One qubit and two modes with longitudinal and transverse coupling

With Pauli matrices X, Y, Z and untruncated oscillators a and b, in units of a's quantum,
H = 0.25Z + a†a + 0.5b†b + 0.6Z(a + a†) + 0.4X(b + b†).
Bound the ground energy E from below, by sums of squares and by constraints on the ground state's moments.

Bounds are rounded outwards (lower ones down, upper ones up). Gaps and percentages come from the printed numbers, unless stated otherwise.

H is real and commutes with Z(−1)^(b†b). A Ritz state with up to 8 quanta gives E ≤ −0.71141554, which is S ≈ 0.461 below the uncoupled level at −0.250. Dropping the squares A†A with A = 0.6Z + a and 0.5A†A with A = 0.8X + b leaves −0.68 + 0.25Z, so E ≥ −0.9300, a gap of 0.47 S.

Any other squares A†A may be dropped too, if what remains acts on the qubit alone. Letting A combine a, a†, b, b† and qubit operators of the same symmetry gives −0.8257, closing 48% of that gap. Further terms in A, the best pair first, with the runners-up in brackets:
iYb and iYb†: −0.7389, 87% closed (in their place, the pair with iYa would reach about −0.7389 and that with Xb −0.7751).
Za and Za†: −0.7242, 94% closed (in their place, the pair with Xb would reach about −0.7254 and that with Zb −0.7339).
Xb and Xb†: −0.7163, 98% closed (in their place, the pair with iYa would reach about −0.7242 and that with Zb −0.7242).

Pruned and rounded, such a certificate is H = R + Σ Qᵢⱼvᵢ†vⱼ, with Q positive semidefinite and given by its lower triangle:
v = (1, Z, a, a†, Za, Za†, iYb, iYb†),
Q = [0.062; 0.08, 0.509; 0.027, 0.378, 0.568; 0.037, 0.163, 0.066, 0.065; 0.029, −0.188, −0.045, −0.068, 0.328; 0.03, 0.124, 0.068, 0.045, −0.066, 0.039; 0.037, 0.269, 0.039, 0.12, −0.04, 0.047, 0.444; 0.037, 0.131, 0.12, 0.039, −0.047, 0.04, 0, 0.056].
Expanding reproduces H's terms with oscillators, for example:
Za: 0.029 + 0.03 + 0.378 + 0.163 = 0.6
Xb: 0.269 + 0.131 = 0.4
a†a: 0.568 + 0.065 + 0.328 + 0.039 = 1
b†b: 0.444 + 0.056 = 0.5
a: 0.027 + 0.037 − 0.188 + 0.124 = 0
iYb: 0.037 − 0.037 = 0
a²: 0.066 − 0.066 = 0
Za²: 0.068 − 0.068 = 0
Za†a: −2·0.045 + 2·0.045 = 0
Xab: −0.047 + 0.047 = 0
What remains is R = −0.731, so E ≥ −0.731. This short version closes 91% of the first gap.

Allowing every A that is linear in the oscillators is the same as minimizing ⟨H⟩ over moments of degree 2 with all ⟨A†A⟩ ≥ 0, and gives −0.7163. An eigenstate also has ⟨[H, O]⟩ = 0, which that optimum violates. For example, with shares from unrounded bounds:
[H, Za] = −0.6 − Za − 0.8i(Yab + Yb†a) has the mean 0.027. Imposed alone, it closes 8.9% of what is left.
[H, iYb] = −0.4Z + 0.5Xb − 0.5iYb + 1.2(Xab + Xa†b) − 0.8(Zb² + Zb†b) has the mean 0.017. Imposed alone, it closes 1.1% of what is left.
[H, Xb] = −0.4 − 0.5Xb + 0.5iYb + 1.2i(Yab + Ya†b) has the mean 0.0053. Imposed alone, it closes under 1% of what is left.
A ground state has ⟨O†[H, O]⟩ ≥ 0 as well, since O cannot lower its energy. The cases that limit the fourth moments are
O = a²: ⟨1.2Za†²a + 2a†²a²⟩ ≤ 0.
O = ab: ⟨0.4Xa†b†a + 0.6Za†b†b + 1.5a†b†ab⟩ ≤ 0.
O = b²: ⟨0.8Xb†²b + b†²b²⟩ ≤ 0.

In the table O runs over the products whose commutator fits the degree, and ⟨Oᵢ†[H, Oⱼ]⟩ is a positive matrix.
constraints | moments | lower bound | gap/S | time
degree 2: squares | 17 | −0.7163 | 0.011 | 10 ms
and [H, O] | 17 | −0.7142 | 0.0060 | 10 ms
and O†[H, O] | 17 | −0.7142 | 0.0060 | 20 ms
degree 4: squares alone | 75 | −0.7163 | 0.011 | 50 ms
and O†[H, O] for O = a², ab, b² | 75 | −0.71160 | 4.0e-4 | 40 ms
and [H, O] | 75 | −0.711495 | 1.7e-4 | 50 ms
and O†[H, O] | 75 | −0.71141587 | 7.2e-7 | 70 ms
Squares of degree 4 alone gain nothing, as their quartic terms cannot cancel. The solver's residuals are bounded with the ground state's ‖aᵏψ‖ ≤ 0.6ᵏ and ‖bᵏψ‖ ≤ 0.8ᵏ, which follow from taking those powers for O. Maximizing ⟨H⟩ under the last row's constraints gives E ≤ −0.711364 with no trial state.

With ⟨H⟩ held below the Ritz bound, the sixth row encloses these moments of the equal mixture of ground states:
moment | first row's optimum (uncertified) | proved
⟨Z⟩ | −0.813 | [−0.8409, −0.8399]
⟨Za⟩ | −0.503 | [−0.5003, −0.4999]
⟨Xb⟩ | −0.327 | [−0.3063, −0.3055]
⟨a²⟩ | 0.302 | [0.2999, 0.3002]
⟨a†a⟩ | 0.276 | [0.2766, 0.2771]
⟨b†b⟩ | 0.153 | [0.1331, 0.1338]